Quantum energy of scalar vibrations on a two-dimensional net with coordination 3 and 4 at T = 1/4

The infinite net has sites A, B, C and D in each cell (r₁,r₂). The bonds are A–B, A–C, A–D(0,−1), B–C, B–D(−1,0), B–D(−1,−1), C–D and their translates, where a bare letter means cell 0. Each site has one displacement u, with mass 1. Bonds have energy ½κ(u − u′)², with κ = 1 on every bond. With ħ and Boltzmann's constant 1, bound W, the excess of the quantum over the classical mean energy per mode.

Bounds are rounded outwards (lower ones down, upper ones up), and the gaps between them come from the printed numbers. The factor by which the site weights grow is rounded up to a multiple of 1/2.

W is the mean of g = T(y coth y − 1), y = 2√x, over the eigenvalues x = ω² of D, the matrix of force constants. As a sum of 2Tx/(x + ν²) over Matsubara frequencies ν, g(x) has derivatives of alternating sign. The absolute entries of D map the site weights (2, 3, 2, 3) to (14, 22, 14, 22), at most 15/2 times as much, so x ≤ 15/2.

Summing the squares in a row of Dᵏ gives the diagonal of D²ᵏ.
At A and C, D²: 3² + 3×1² = 12; D⁴: 12² + 7² + 6² + 5² + 6×1² = 260; D⁶: 54² + 43² + 33² + 22² + 11² + 4×10² + 8² + 2² + 13×1² = 6940; D⁸: 260² + 257² + 184² + 95² + 90² + 2×77² + 2×76² + 46² + 27² + 14² + 5×13² + 5×12² + 2×10² + 4×2² + 12×1² = 212874.
At B, D²: 4² + 4×1² = 20; D⁴: 20² + 2×8² + 2×6² + 8×1² = 608; D⁶: 108² + 2×55² + 2×33² + 2×12² + 2×11² + 4×10² + 4×2² + 10×1² = 20848; D⁸: 608² + 2×361² + 2×184² + 2×107² + 2×90² + 2×78² + 2×77² + 2×28² + 2×27² + 2×15² + 4×14² + 2×13² + 2×12² + 2×3² + 4×2² + 10×1² = 766072.
At D, D²: 4² + 4×1² = 20; D⁴: 20² + 2×8² + 2×7² + 10×1² = 636; D⁶: 110² + 2×55² + 2×43² + 2×11² + 6×10² + 2×8² + 2×2² + 8×1² = 22834; D⁸: 636² + 2×361² + 2×257² + 2×93² + 2×78² + 2×77² + 2×76² + 2×46² + 2×28² + 2×15² + 6×14² + 2×3² + 6×2² + 12×1² = 857592.

For k = 0, 1, …, the moments mₖ = ⟨xᵏ⟩ begin 1, 7/2, 16, 163/2, 441, 4967/2, 28781/2, 170345/2. The means of (15/2 − x)xᵏ begin 4, 41/4, 77/2, 681/4, 824, 16943/4.

A Gauss, Radau or Lobatto rule replaces the spectrum by a few weighted nodes with the same moments up to order K, fixing none, one or both ends of x's range as nodes. The others are the roots of a polynomial that is orthogonal under the weight which vanishes at those ends. The rule integrates a Hermite interpolant of g, whose remainder has one sign, so rules with a node at 0 give lower bounds and the others upper bounds.
K = 1: Lobatto gives (8/15) g(0) + (7/15) g(15/2), so W ≥ 0.522.
   Gauss gives g(7/2), so W ≤ 0.687.
K = 2: Radau gives (15/64) g(0) + (49/64) g(32/7), so W ≥ 0.627.
   Radau gives (64/79) g(41/16) + (15/79) g(15/2) ≈ 0.448 + 0.213, so W ≤ 0.661.
K = 3: Lobatto gives (261/1540) g(0) + 0.7289 g(154/41) + (156/1535) g(15/2) ≈ 0 + 0.5247 + 0.1138, so W ≥ 0.638.
   Gauss, from the roots of 5x² − 34x + 39, gives 0.4742 g((17 − √94)/5) + 0.5258 g((17 + √94)/5) ≈ 0.173 + 0.476, so W ≤ 0.649.
K = 4: Radau, from the roots of 117x² − 958x + 1655, gives (174/1655) g(0) + 0.498006 g(2.4767) + 0.396858 g(5.71132) ≈ 0 + 0.26882 + 0.37507, so W ≥ 0.6438.
   Radau, from the roots of 27x² − 158x + 145, gives 0.37843 g((79 − √2326)/27) + 0.57144 g((79 + √2326)/27) + (96/1915) g(15/2) ≈ 0.11312 + 0.47758 + 0.05611, so W ≤ 0.6469.
K = 5: Lobatto, from the roots of 4205x² − 30262x + 43823, gives 0.082146 g(0) + 0.418486 g(2.00888) + 0.46966 g(5.1878) + 0.029709 g(15/2) ≈ 0 + 0.19400 + 0.41757 + 0.03325, so W ≥ 0.64482.
   Gauss, from the roots of 87x³ − 903x² + 2527x − 1487, gives 0.268535 g(0.7990) + 0.453316 g(3.5434) + 0.278149 g(6.037) ≈ 0.05980 + 0.31379 + 0.27221, so W ≤ 0.64580.
K = 6: Radau, from the roots of 5948x³ − 68701x² + 229794x − 200183, gives 0.05174 g(0) + 0.299891 g(1.35698) + 0.4217515 g(4.013100) + 0.226615 g(6.18018) ≈ 0 + 0.103038 + 0.317284 + 0.225055, so W ≥ 0.64537.
   Radau, from the roots of 53998x³ − 513851x² + 1295664x − 672613, gives 0.23522 g(0.69835) + 0.4068825 g(3.143407) + 0.343715 g(5.67436) + 0.014183 g(15/2) ≈ 0.046680 + 0.259574 + 0.323511 + 0.015876, so W ≤ 0.64565.

Gaps are relative to the last row's midpoint, W ≈ 0.646, and some odd K are skipped.
K | W ≥ | W ≤ | gap/W
6 | 0.64537 | 0.64565 | 0.043%
7 | 0.645456 | 0.645545 | 0.014%
8 | 0.645499 | 0.645527 | 0.0043%
10 | 0.6455097 | 0.6455128 | 0.00048%
12 | 0.64551102 | 0.64551128 | 4.0×10⁻⁵%
These rules and 20 exact moments took 0.08 s. The Wigner–Kirkwood series begins 7/6 − 64/45 + 2608/945 − 448/75 ≈ −3.469, with growing terms. Over a range of T, K = 8 gives:
T | W ≥ | W ≤
1 | 0.271820 | 0.271821
1/2 | 0.461917 | 0.461918
1/4 | 0.645499 | 0.645527
1/8 | 0.76153 | 0.76231
1/16 | 0.8220 | 0.8244

Taking diagonal elements on D alone, with moments 1, 4, 20, 110, 636, 3780, …, bounds its kinetic energy per coordinate: 0.48163413 ≤ ⟨p²/2m⟩ ≤ 0.48163425, where classically it is 1/8.